Handy–Bessis bounds for a superconducting island with Josephson energy −8 cos φ + 2 cos 2φ

A superconducting island has H = 4n² + V in units of its charging energy e²/2C, with V = −8 cos φ + 2 cos 2φ. The phase φ has period 2π, and n = −i d/dφ counts Cooper pairs, with no cut-off. V has a local minimum of −6.00 at φ = 0; a local maximum of 10.0 at φ = π. Bound the lowest level, E₀.

Bounds, including derived ones, are rounded outwards (lower ones down, upper ones up). Widths come from the printed numbers.

The lowest state has no node, so cₜ = ∫ψ cos tφ dφ are the moments of a positive measure. For a test function h, (H − E)h = R with
  R = −4h″ + (−8 cos φ + 2 cos 2φ − E)h.
At E = E₀, ∫Rψ dφ = 0. Taking h = cos tφ gives
  cₜ₊₂ − 4cₜ₊₁ + [4t² − E]cₜ − 4cₜ₋₁ + cₜ₋₂ = 0
With c₀ = 1, in terms of E and c₁,
  c₂ = 0.5E + 4c₁
  c₃ = 4 + 2E + 11c₁ + Ec₁
  c₄ = 15 + 0.5E² − 16c₁ + 8Ec₁
  c₅ = −84 − 66E + 4E² − 445c₁ + 7Ec₁ + E²c₁
  c₆ = −1280 − 241.5E − 16E² + 0.5E³ − 716c₁ − 496Ec₁ + 12E²c₁

Their Toeplitz matrix must be positive. Where that fails, some h has R > 0, which the integral above forbids at E₀. At E = −4.3,
  h = 128 + 100 cos φ + cos 2φ
  h″ = −100 cos φ − 4 cos 2φ
  R = 151.4 − 98 cos φ − 123.7 cos 2φ + 96 cos 3φ + cos 4φ
R is positive, with minimum 3.1 at φ ≈ ±0.594. As h > 0 too, the local energy E + R/h exceeds E, and E₀ > −4.3 (Barta).
At E = −3.749,
  h = 458 + 438 cos φ + 41 cos 2φ − 7 cos 3φ − cos 4φ
  h″ = −438 cos φ − 164 cos 2φ + 63 cos 3φ + 16 cos 4φ
  R = 6.042 − 2.938 cos φ + 0.709 cos 2φ − 0.243 cos 3φ + 1.251 cos 4φ − 3 cos 5φ − cos 6φ
R is positive, with minimum 0.82 at φ = 0. Also h > 0, so E₀ > −3.749.
At E = −3.2,
  h = −12 − 15 cos φ − cos 2φ
  h″ = 15 cos φ + 4 cos 2φ
  R = 20.6 − 23 cos φ + 16.8 cos 2φ − 11 cos 3φ − cos 4φ
R is positive, with minimum 2.3 at φ ≈ ±1.67. Here h changes sign at φ ≈ ±2.54. Kept only where h < 0, so that hR < 0, the test function is a trial state of energy below E, so E₀ < −3.2.
At E = −3.735,
  h = −456 − 438 cos φ − 41 cos 2φ + 7 cos 3φ + cos 4φ
  h″ = 438 cos φ + 164 cos 2φ − 63 cos 3φ − 16 cos 4φ
  R = 7.84 − 6.93 cos φ + 3.865 cos 2φ + 0.145 cos 3φ − 1.265 cos 4φ + 3 cos 5φ + cos 6φ
R is positive, with minimum 0.55 at φ ≈ ±0.597. Here h < 0, so the local energy E + R/h is below E, and E₀ < −3.735.
The table has the best bounds found as more moments are used, each with an exactly checked h. Diagonalization guides the search for E. The interval's width is relative to the first excitation energy, E₁ − E₀ ≈ 5.61.

moments up to | largest parity block | E₀ | width | seconds
harmonic 2 | 2 | [−6.1, 10.1] | 2.9 | 0.03
harmonic 4 | 3 | [−4.15, −3.34] | 0.14 | 0.03
harmonic 6 | 4 | [−3.7467, −3.7373] | 0.0017 | 0.04
harmonic 8 | 5 | [−3.742042, −3.742021] | 3.7×10⁻⁶ | 0.04
harmonic 10 | 6 | [−3.74203126, −3.74203105] | 3.7×10⁻⁸ | 0.05

Perturbation theory about the free island multiplies its lowest state by 1 + h₁ + h₂ + …, with
  h₁ = 2 cos φ − 0.125 cos 2φ
  h₂ = (−2880 cos φ + 2304 cos 2φ − 320 cos 3φ + 9 cos 4φ)/4608
Its partial sums, of the terms as rounded, compare with the best bounds on E₀ as follows.

order | energy term | sum | (sum − nearer bound)/(E₁ − E₀)
0 and 1 | 0 | 0 | 0.67
2 | −65/8 ≈ −8.13 | −8.13 | −0.78
3 | 3 | −5.13 | −0.25
4 | ≈ 13.45 | 8.32 | 2.2
5 | −69389/4608 ≈ −15.06 | −6.74 | −0.53
6 | ≈ −43.60 | −50.34 | −8.3

Let E* be the lowest level for V = −8 cos φ + cos 2φ. With test functions h,
  R = −4h″ + (−8 cos φ + cos 2φ − E)h
  0.5cₜ₊₂ − 4cₜ₊₁ + [4t² − E]cₜ − 4cₜ₋₁ + 0.5cₜ₋₂ = 0
  c₂ = E + 8c₁
  c₃ = 8 + 8E + 55c₁ + 2Ec₁
  c₄ = 63 + 32E + 2E² + 192c₁ + 32Ec₁
At E = −4.03,
  h = 6.5 + 6.4 cos φ + cos 2φ
  h″ = −6.4 cos φ − 4 cos 2φ
  R = 1.095 − 1.408 cos φ + 0.93 cos 2φ − 0.8 cos 3φ + 0.5 cos 4φ
R is positive, with minimum 0.083 at φ ≈ ±0.588. Also h > 0, so E* > −4.03.
At E = −3.93,
  h = −6.2 − 6.5 cos φ − cos 2φ
  h″ = 6.5 cos φ + 4 cos 2φ
  R = 1.134 − 1.195 cos φ − 0.13 cos 2φ + 0.75 cos 3φ − 0.5 cos 4φ
R is positive, with minimum 0.059 at φ = 0. Here h < 0, so the local energy E + R/h is below E, and E* < −3.93.
Moments up to harmonic 10 put E* in [−3.98415483, −3.98415474], and E* − E₀ in [−0.24212378, −0.24212348].